Closed-walk bounds for the Γ-matrix Kitaev model on a five-coordinated tetragonal net, K = (1, 1, 1)

Spins 3/2, each with five anticommuting Hermitian matrices Γ that square to 1, sit on an infinite five-coordinated tetragonal net. Its 3D cell has eight sites (A1 to A8), and A5(−1,0,0) is A5 shifted by (−1,0,0) cells. Each cell's 20 bonds form three symmetry classes:
class 1, K₁ = 1: A1–A7, A1–A8, A2–A3, A2–A5(−1,0,0), A3–A4, A4–A5(−1,0,0), A6–A7, A6–A8 (making squares)
class 2, K₂ = 1: A1–A2, A3–A8(0,0,1), A4–A6, A5–A7(1,0,1) (making dimers)
class 3, K₃ = 1: A1–A7(0,1,0), A1–A8(1,0,0), A2–A3(0,−1,0), A2–A5, A3–A4(1,0,0), A4–A5(−1,1,0), A6–A7(−1,0,0), A6–A8(0,−1,0) (making squares)
A site uses a different Γ for each of its bonds in H = Σ K ΓᵢΓⱼ. Bound the ground-state energy per site, e, without assuming a flux sector.

Bounds are rounded outwards (lower ones down, upper ones up), and any percentage after “over” down. Gaps come from the printed bounds.

Kitaev's mapping turns H into free Majorana fermions with conserved bond signs uᵢⱼ = −uⱼᵢ = ±1. For the best signs, e = −⟨|ε|⟩/2, averaged over the eigenvalues ε of Mᵢⱼ = iKuᵢⱼ. Row sums show |ε| ≤ 5. The moments μₙ = ⟨εⁿ⟩ count closed walks, and odd loops cancel against their reverses. Let w₁, w₂, w₃ be the mean product of iu around these loops, from −1 (π flux) to 1:
w₁: A2–A3–A4(1,0,0)–A5, four squares a cell
w₂: A1–A7–A6–A8, two squares a cell
w₃: A2–A5–A4(1,−1,0)–A3(0,−1,0), two squares a cell
With ΣK² = 5 at A1,
  μ₂ = 5
  μ₄ = 45 + 4w₁ + 2w₂ + 2w₃
  μ₆ = 485 + 96w₁ + 48w₂ + 48w₃ + 60v
where −1 ≤ v ≤ 1 averages the 40 further loops a cell that 6 steps can trace.

Cauchy–Schwarz gives e ≥ −√μ₂/2 ≥ −1.1181. An even polynomial that touches t = |ε| from above at 2 and 3 uses more:
  1116 + 583t² − 32t⁴ + t⁶ − 1500t = (t − 2)²(t − 3)²(31 + 10t + t²) ≥ 0.
Averaging gives 1500⟨|ε|⟩ ≤ 3076 − 32w₁ − 16w₂ − 16w₃ + 60v, which is at most 3200, at w₁ = −1, w₂ = −1, w₃ = −1 and v = 1. So e ≥ −16/15 > −1.0667.

For a trial sector, take u = 1 along each bond as listed, but −1 on A2–A3, A3–A4, A6–A7, A1–A7(0,1,0), A1–A8(1,0,0), A2–A5, A4–A5(−1,1,0) and A6–A8(0,−1,0), repeated in every cell. Then w₁ = −1, w₂ = −1 and w₃ = −1, and this sector has μ₄ = 37 and μ₆ = 329. Hölder's inequality gives e ≤ −√(μ₂³/μ₄)/2 ≤ −0.9190, and polynomials under |ε| of degree 8 and 32 give −1.0004 and −1.0372. An uncertified band sum is −1.0386.

Any even polynomial above |ε| on [0, 5] bounds e from below once every loop is given its worst flux. A linear program picks one of each degree, and Sturm's theorem checks it. The last two columns describe the uncertified optimum, and like the gap they use the loop relations.
degree | loop types | e ≥ | with loop relations | relative gap to −1.0372 | touches at t | w₁, w₂, w₃
2 | 0 | −1.1181 | −1.1181 | 7.8% | 2.2 | –
4 | 3 | −1.0911 | −1.0911 | 5.2% | 2.1, 5.0 | −1, −1, −1
6 | 11 | −1.0641 | −1.0541 | 1.6% | 1.5, 3.1 | −1, −1, −1
8 | 50 | −1.0641 | −1.0510 | 1.3% | 1.5, 3.0, 5.0 | −1, −1, −1
10 | 400 | −1.0641 | −1.0445 | 0.70% | 1.2, 2.6, 3.5 | −0.99, −0.99, −0.99
The 9816 loop relations at degree 10 are among the linear inequalities that follow when two loops' signs fix that of a third.

The best lower bound is the table's entry for degree 10 with loop relations, from a separate polynomial that isn't printed. So −1.0445 ≤ e ≤ −1.0372. At degree 10 with the loop relations, w₁ ≥ −0.6 would force e ≥ −1.0371, so over 80% of those squares have π flux; and w₂ ≥ −0.27 would force e ≥ −1.0371, so over 63% of those squares have π flux; and w₃ ≥ −0.42 would force e ≥ −1.0370, so over 71% of those squares have π flux.